Weighted clusters for the spin-1/2 Heisenberg model on the pendant-spin Cairo pentagonal lattice, J = (1, 1, 1, 1)

Spins 1/2 sit on the infinite Cairo pentagonal lattice with one extra site hanging from every site. Its 2D cell has twelve sites (A1, A2, B1 to B4, C1, C2, D1 to D4), and B3(1,0) is B3 shifted by (1,0) cells. Each cell's 16 bonds form four symmetry classes:
class 1, J₁ = 1: A1–B1, A1–B2, A1–B3(1,0), A1–B4, A2–B1(0,1), A2–B2(−1,1), A2–B3, A2–B4 (making a connected net)
class 2, J₂ = 1: B1–B3, B2–B4(0,−1) (making dimers)
class 3, J₃ = 1: A1–C1, A2–C2 (to the pendant sites, making dimers)
class 4, J₄ = 1: B1–D3, B2–D4, B3–D1, B4–D2 (to the pendant sites, making dimers)
H = Σ J Sᵢ·Sⱼ counts each bond once, with ħ = 1. Bound the ground-state energy per site, e.

Bounds are rounded outwards (lower ones down, upper ones up). Unless stated otherwise, gaps and percentages come from the printed numbers.

Let c₁, c₂, c₃, c₄ be the means of ⟨S·S⟩ over each class. Then e = (2/3)c₁ + (1/6)c₂ + (1/6)c₃ + (1/3)c₄. Adding angular momenta shows c₂ + c₄ ≥ −1 on a two-arm star (B1, B3, D3), 2c₁ + c₃ ≥ −5/4 on a three-arm star (A1, B1, B2, C1) and 2c₁ + c₄ ≥ −5/4 on a three-arm star (B1, A1, D3, A2(0,−1)). Multiplying by 1/6, 1/6 and 1/6 and summing gives e ≥ −0.5834.

Any state bounds e from above. These repeat a unit along the given cell vectors, perhaps with commuting or disjoint gates on top, so that interval arithmetic can evaluate them on the infinite lattice.
optimized unit | repeated by | e ≤
24 unentangled spins | (1,1) (1,−1) | −0.2845
24 spins with 32 commuting gates exp(−iθSᶻSᶻ), one a bond, in local axes | (1,1) (1,−1) | −0.4117
one 14-site and one 10-site cluster | (1,0) (0,2) | −0.4282
one 14-site and one 10-site cluster joined by four 4-site gates | (1,0) (0,2) | −0.4432

For Anderson's cluster bound, spread one cell's total couplings, 8 for c₁, 2 for c₂, 2 for c₃ and 4 for c₄, over the matching terms in a cluster, to make an operator W. Averaged over its symmetry copies, ⟨W⟩ = 12e in the ground state, so e ≥ λ/12 for its lowest eigenvalue λ. The weights can be tuned, and other terms added with weights that cancel over equivalent places, since neither changes that average. These are six of 48 clusters tried with tuned weights, each the best trade-off of bound and simplicity in its size range, except V, picked as a weaker contrast:
I, a class-1 bond with five of its seven neighbours: A1, B1, C1, D3, B3, B2, A2(0,−1)
II, B1 with its four neighbours and four further sites: B1, B3, D3, A1, A2(0,−1), B2, B4(0,−1), C1, C2(0,−1)
III, a class-1 bond with its seven neighbours and two further sites: A1, B1, C1, D3, B3, B2, B4, A2(0,−1), B3(1,0), B4(0,−1), D1
IV, a class-1 bond with its seven neighbours and four further sites: A1, B1, C1, D3, B3, B2, B4, A2(0,−1), B3(1,0), B4(0,−1), A2, D1, C2(0,−1)
V, a pentagon with eight of its twelve neighbours: A1, B1, B3, A2, B4, D2, B2(0,1), D1, D3, C1, C2, A1(−1,0), A2(0,−1)
VI, a class-2 bond with its six neighbours and eight further sites: B1, B3, D1, D3, A1, A2, A1(−1,0), A2(0,−1), B4, B2(−1,0), D2, D4(−1,0), C1, C2, C1(−1,0), C2(0,−1)

The table has certified lower bounds on e, with the number of free weights in brackets. The gap is from a row's best bound to the best trial state's energy, relative to that energy's magnitude, 0.4432.
cluster | sites | bonds by class | equal weights | tuned weights | added pair terms | added four-site terms | gap | seconds
I | 7 | 3+1+1+1 | −0.5438 | −0.5229 (2) | −0.4936 (6) | −0.4933 (12) | 11% | 0.1
II | 9 | 4+2+2+1 | −0.5568 | −0.5027 (2) | −0.4883 (5) | −0.4863 (8) | 9.7% | 0.2
III | 11 | 6+2+1+2 | −0.5543 | −0.4941 (7) | −0.4719 (29) | not run | 6.5% | 0.8
IV | 13 | 8+2+2+2 | −0.5677 | −0.4843 (10) | −0.4659 (46) | not run | 5.1% | 11
V | 13 | 6+2+2+3 | −0.5081 | −0.4912 (4) | −0.4832 (16) | not run | 9.0% | 1
VI | 16 | 8+1+4+4 | −0.4981 | −0.4883 (2) | −0.4820 (8) | not run | 8.8% | 21
On IV, tuned weights close 67% of the gap from −0.5677 and added pair terms 15%. The 13 sites of IV beat the 16 of VI by 0.0161.

Number the sites of IV from 1 to 13. Each row's terms share its weight evenly.
for | terms | equal weight | mean in a ground state of that W | tuned weight
c₁ | 1–2 | 1 | −0.099 | 2.84
c₁ | 1–6 | 1 | −0.215 | 0.82
c₁ | 1–7 | 1 | −0.207 | 0.83
c₁ | 1–9 | 1 | −0.439 | 0.71
c₁ | 2–8 | 1 | −0.128 | 1.92
c₁ | 5–11 | 1 | −0.153 | 0.41
c₁ | 7–11 | 1 | −0.668 | 0.15
c₁ | 8–10 | 1 | −0.251 | 0.32
c₂ | 2–5 | 1 | −0.099 | 1.86
c₂ | 6–10 | 1 | −0.628 | 0.14
c₃ | 1–3 | 1 | −0.439 | 1.63
c₃ | 8–13 | 1 | −0.659 | 0.37
c₄ | 2–4 | 2 | −0.703 | 3.43
c₄ | 5–12 | 2 | −0.710 | 0.57
Equal weights let c₁ be −0.668 on 7–11 but −0.099 on the equivalent 1–2. Tuning gives these two terms the weights 0.15 and 2.8, and both means become −0.254 in a mixture of the tuned W's lowest states. For total Sᶻ = 1/2, 3/2, 5/2, 7/2, 9/2, W's lowest levels are −5.8116, −5.8116, −5.8076, −5.2317, −4.4884, and no other sector goes below the least of them. With these rounded weights, interval Cholesky factorization proves W ≥ −5.8117, so e ≥ −0.4844. The table's −0.4843 comes from a separate certificate, with the weights tuned to seven decimals.

That optimum still tells apart operators that the lattice makes equivalent. Added terms equalize the sets (a), (b) and (c) in turn, each the best of up to four tried, using ten of the 36 further free weights.
set | added terms | mean just before its turn | weight
(a) | S·S on 1–5 | 0.101 | 0.351
(a) | S·S on 1–10 | 0.028 | −0.32
(a) | S·S on 2–11 | 0.054 | −0.243
(a) | S·S on 5–8 | 0.158 | 0.498
(a) | S·S on 6–8 | −0.067 | −0.286
(b) | S·S on 2–6 | 0.050 | 0.045
(b) | S·S on 2–7 | 0.065 | −0.127
(b) | S·S on 2–10 | 0.026 | −0.221
(b) | S·S on 5–7 | −0.061 | −0.134
(b) | S·S on 6–9 | 0.224 | 0.216
(b) | S·S on 7–9 | 0.232 | 0.221
(c) | S·S on 2–9 | 0.142 | −0.206
(c) | S·S on 6–7 | 0.226 | 0.206
The 14 earlier weights are now 2.889, 1.04, 0.949, 0.919, 1.978, 0.039, 0.041, 0.145, 2.054, −0.054, 1.775, 0.225, 3.796, 0.204. With this rounding, W ≥ −5.6597, so e ≥ −0.4717, a gain of 0.0127. With unrounded weights, the three steps bring 54%, 38% and 8% of the gain. The table's −0.4659 comes from a separate certificate, with all 46 free weights tuned to seven decimals.

The best lower bound is the table's entry for IV with added pair terms, whose certificate isn't printed. So −0.4659 ≤ e ≤ −0.4432, which is 0.1587 to 0.1814 below the unentangled state's −0.2845. Diagonalizing 12 sites with periods (1,0) (0,1) gives an uncertified −0.4459.
uncertified mean | optimum of cluster IV | best trial state | difference × coefficient in e
c₁ | −0.2049 | −0.1398 | 0.0434
c₂ | −0.2279 | −0.1942 | 0.0056
c₃ | −0.5581 | −0.6263 | −0.0114
c₄ | −0.5946 | −0.6398 | −0.0151
The last column adds up to 0.0225, which differs from cluster IV's gap of 0.0227 owing to rounding.

Retuning cluster IV, without added terms, at other values of J₃ gives these bounds, beside its uncertified means:
J₃ | e ≥ | c₁ | c₂ | c₃ | c₄
0.25 | −0.4318 | −0.31 | −0.21 | −0.28 | −0.53
0.5 | −0.4460 | −0.30 | −0.21 | −0.39 | −0.54
0.75 | −0.4639 | −0.27 | −0.22 | −0.46 | −0.56
1.25 | −0.5067 | −0.23 | −0.23 | −0.56 | −0.59
1.5 | −0.5306 | −0.22 | −0.23 | −0.59 | −0.60
2 | −0.5816 | −0.19 | −0.24 | −0.63 | −0.62
Used as a trial state at another J₃, the original ground state has energy e + ((1/6)c₃)(J₃ − 1), which can't be below that row's bound. Since e ≤ −0.4432, J₃ = 0.25 gives c₃ ≤ (−0.4318 + 0.4432)/(−0.125) ≤ −0.091.